Moment hierarchy for the spin-1/2 XY model on the line graph of the hyperhoneycomb lattice, J = (1, 1)

Spins 1/2 with Pauli matrices X, Y, Z sit on the infinite line graph of the hyperhoneycomb lattice (a site on each of its bonds, with two sites joined if those bonds meet). Its 3D cell has six sites (A1 to A4, B1, B2), and B2(0,−1,0) is B2 shifted by (0,−1,0) cells. Each cell's twelve bonds form two symmetry classes:
class 1, J₁ = 1: A1–B1, A1–B2, A2–B1, A2–B2(0,−1,0), A3–B1, A3–B2(1,0,−1), A4–B1, A4–B2(0,0,−1) (making a connected net)
class 2, J₂ = 1: A1–A2, A1–A2(0,1,0), A3–A4, A3–A4(1,0,0) (making chains)
H = Σ J (XᵢXⱼ + YᵢYⱼ) counts each bond once. Bound the ground-state energy per site, e.

Bounds and proved ranges are rounded outwards (lower ends down, upper ends up). Gaps and percentages come from the printed numbers.

Let t₁, t₂ be the means of ⟨XX + YY⟩ over each class. Then e = (4/3)t₁ + (2/3)t₂. Averaged over spin rotations about z, a bond has ⟨XX⟩ = ⟨YY⟩ = t/2. Squares give a first bound. Products are symmetrized, so that anticommuting strings cancel, and a string outside H is bounded by ±1.
Call A1 site 0 and B1, B2, A2, A2(0,1,0) sites 1 to 4, with T₁ = X₀X₁+X₀X₂+Y₀Y₁+Y₀Y₂ and T₂ = X₀X₃+X₀X₄+Y₀Y₃+Y₀Y₄. For V = 5.2 + T₁ + T₂,
  0 ≤ V² = 27.04 + 10.4 T₁ + 10.4 T₂ + T₁² + 2T₁T₂ + T₂².
On average T₁ = 2t₁, T₂ = 2t₂, T₁² ≤ 12, T₁T₂ ≤ 4 + 2t₁ and T₂² ≤ 12, so 24.8 t₁ + 20.8 t₂ ≥ −59.04.
Call B1 site 0 and A1, A2, A3, A4 sites 1 to 4, with T₁ = X₀X₁+X₀X₂+X₀X₃+X₀X₄+Y₀Y₁+Y₀Y₂+Y₀Y₃+Y₀Y₄. For V = 5.2 + T₁,
  0 ≤ V² = 27.04 + 10.4 T₁ + T₁².
On average T₁ = 4t₁ and T₁² ≤ 32 + 4t₂, so 41.6 t₁ + 4t₂ ≥ −59.04.
Multiplying by 0.02924 and 0.01462 and adding gives e ≥ −2.5895 + R, with the remainder R = −0.00002 t₁ − 0.000006 t₂ (rounded away from zero). Since t₁ ≤ 2 and t₂ ≤ 2, R ≥ −0.00006. So e ≥ −2.5896.

Any state bounds e from above. These repeat a unit along the given cell vectors, perhaps with commuting or disjoint gates on top, so that interval arithmetic can evaluate them on the infinite lattice.
optimized unit | repeated by | e ≤
six unentangled spins | (1,0,0) (0,1,0) (0,0,1) | −1 + 10⁻⁶
six spins with 12 commuting gates exp(−iθSᶻSᶻ), one a bond, in local axes | (1,0,0) (0,1,0) (0,0,1) | −1.0930
one 12-site cluster | (1,1,0) (1,0,−1) (1,−1,0) | −1.0940
one 12-site cluster joined by three 4-site gates | (1,0,0) (0,2,0) (0,1,−1) | −1.1583

The matrix ⟨P†Q⟩ over any list of operators is positive semidefinite in every state. A ground state averaged over symmetries keeps its energy, so entries can be equated under translations and 16 point operations, and many vanish or coincide by spin symmetries and time reversal. Optimizing over the remaining entries, or moments, is a semidefinite program, whose dual certificate is verified in interval arithmetic. Lists are centred on A1 and B1, with 1 included, and reach is the sum of an operator's sites' distances from the centre, in bonds. For example, with A1, B1, A2, B2 as sites 0 to 3, the matrix's real part includes
P \ Q | X₀ | X₁ | X₂ | iZ₀Y₂ | iZ₀Y₃
X₀ | 1 | (1/2)t₁ | (1/2)t₂ | (1/2)t₂ | (1/2)t₁
X₁ | (1/2)t₁ | 1 | (1/2)t₁ | 0 | 0
X₂ | (1/2)t₂ | (1/2)t₁ | 1 | −⟨Z₀Z₂⟩ | 0
iZ₀Y₂ | (1/2)t₂ | 0 | −⟨Z₀Z₂⟩ | 1 | ⟨Y₂Y₃⟩
iZ₀Y₃ | (1/2)t₁ | 0 | 0 | ⟨Y₂Y₃⟩ | 1

rung | operators added (how many at each centre) | moments | e ≥ | relative gap to −1.1583 | uncertified t₁, t₂ | seconds
1 | X, Y, Z to reach 1 (15+15); H's own bond strings to reach 1 (8+8) | 12 | −1.5616 | 35% | −0.78, −0.78 | <0.1
2 | X, Y, Z to reach 3 (87+87); H's own bond strings to reach 6 (84+84) | 382 | −1.3334 | 15% | −0.67, −0.67 | 0.2
3 | other Pauli strings on bonds to reach 3 (98+98) | 639 | −1.3334 | 15% | −0.67, −0.66 | 0.4
4 | products of spins two steps apart to reach 2 (108+108) | 1155 | −1.3224 | 14% | −0.66, −0.66 | 2
5 | three-spin products to reach 2 (162+162) | 1391 | −1.2875 | 11% | −0.64, −0.64 | 3
6 | three-spin products to reach 4 (594+594) | 4355 | −1.2767 | 10% | −0.64, −0.64 | 34
Three-spin products live on connected triples.

Starting from rung 5's −1.2875, each group of operators is either dropped or extended by one shell, and the extensions' gains were used to choose rung 6:
operators | e ≥ if dropped | next reach (how many) | moments | e ≥ if extended
X, Y, Z | −1.2905 | 4 (183+183) | 2253 | −1.2874
H's own bond strings | −1.2901 | 7 (148+148) | 1947 | −1.2868
other Pauli strings on bonds | −1.2973 | 4 (126+126) | 1586 | −1.2869
products of spins two steps apart | −1.2896 | 3 (180+180) | 1909 | −1.2830
three-spin products | −1.3224 | 3 (378+378) | 1677 | −1.2810
Dropping three-spin products costs most, 0.0349 or 27% of that rung's gap. Of the extensions that were run, that of three-spin products gains most, 0.0065 or 5.0% of that rung's gap.

Rung 6 raises the −2.5896 worked out above to −1.2767, with a separate certificate that isn't printed. So −1.2767 ≤ e ≤ −1.1583, which is 0.1583 to 0.2767 below the unentangled state's −1. Diagonalizing 12 sites with periods (1,1,0) (1,0,−1) (1,−1,0) gives an uncertified −1.2350. Minimizing and maximizing a mean under rung 5 and e ≤ −1.1583 bounds it too.
symmetry-averaged mean | rung 6, uncertified | best trial state | proved range
t₁ | −0.638 | −0.607 | −0.920 to −0.268
t₂ | −0.638 | −0.524 | −1.200 to 0.101
XX on A1–B1(0,1,0) (2 steps) | 0.050 | not run | −0.355 to 0.544
XX on A1–A3 (2 steps) | 0.050 | not run | −0.091 to 0.312
XX on A1–A3(−1,0,0) (3 steps) | −0.026 | not run | −0.445 to 0.429
XX on A1–B1(0,−1,0) (3 steps) | −0.018 | not run | −0.744 to 0.681
XX on A1–B1(1,0,0) (4 steps) | 0.032 | not run | not run

At other values of J₂, rung 5 and a state with commuting gates, its repeating unit and angles chosen afresh for each row, give these bounds, beside the rung's uncertified means:
J₂ | e ≥ | e ≤ | relative gap | t₁ | t₂ | XX on A1–B1(0,1,0)
0.25 | −1.3885 | −1.3385 | 3.7% | −1.15 | 0.90 | −0.39
0.5 | −1.2472 | −1.1889 | 4.9% | −1.13 | 0.78 | −0.35
0.75 | −1.1997 | −1.0652 | 13% | −0.75 | −0.41 | 0.02
1.25 | −1.4137 | −1.2136 | 16% | −0.52 | −0.87 | 0.06
1.5 | −1.5758 | −1.3688 | 15% | −0.39 | −1.06 | 0.04
2 | −1.9582 | −1.7219 | 14% | −0.26 | −1.21 | 0.01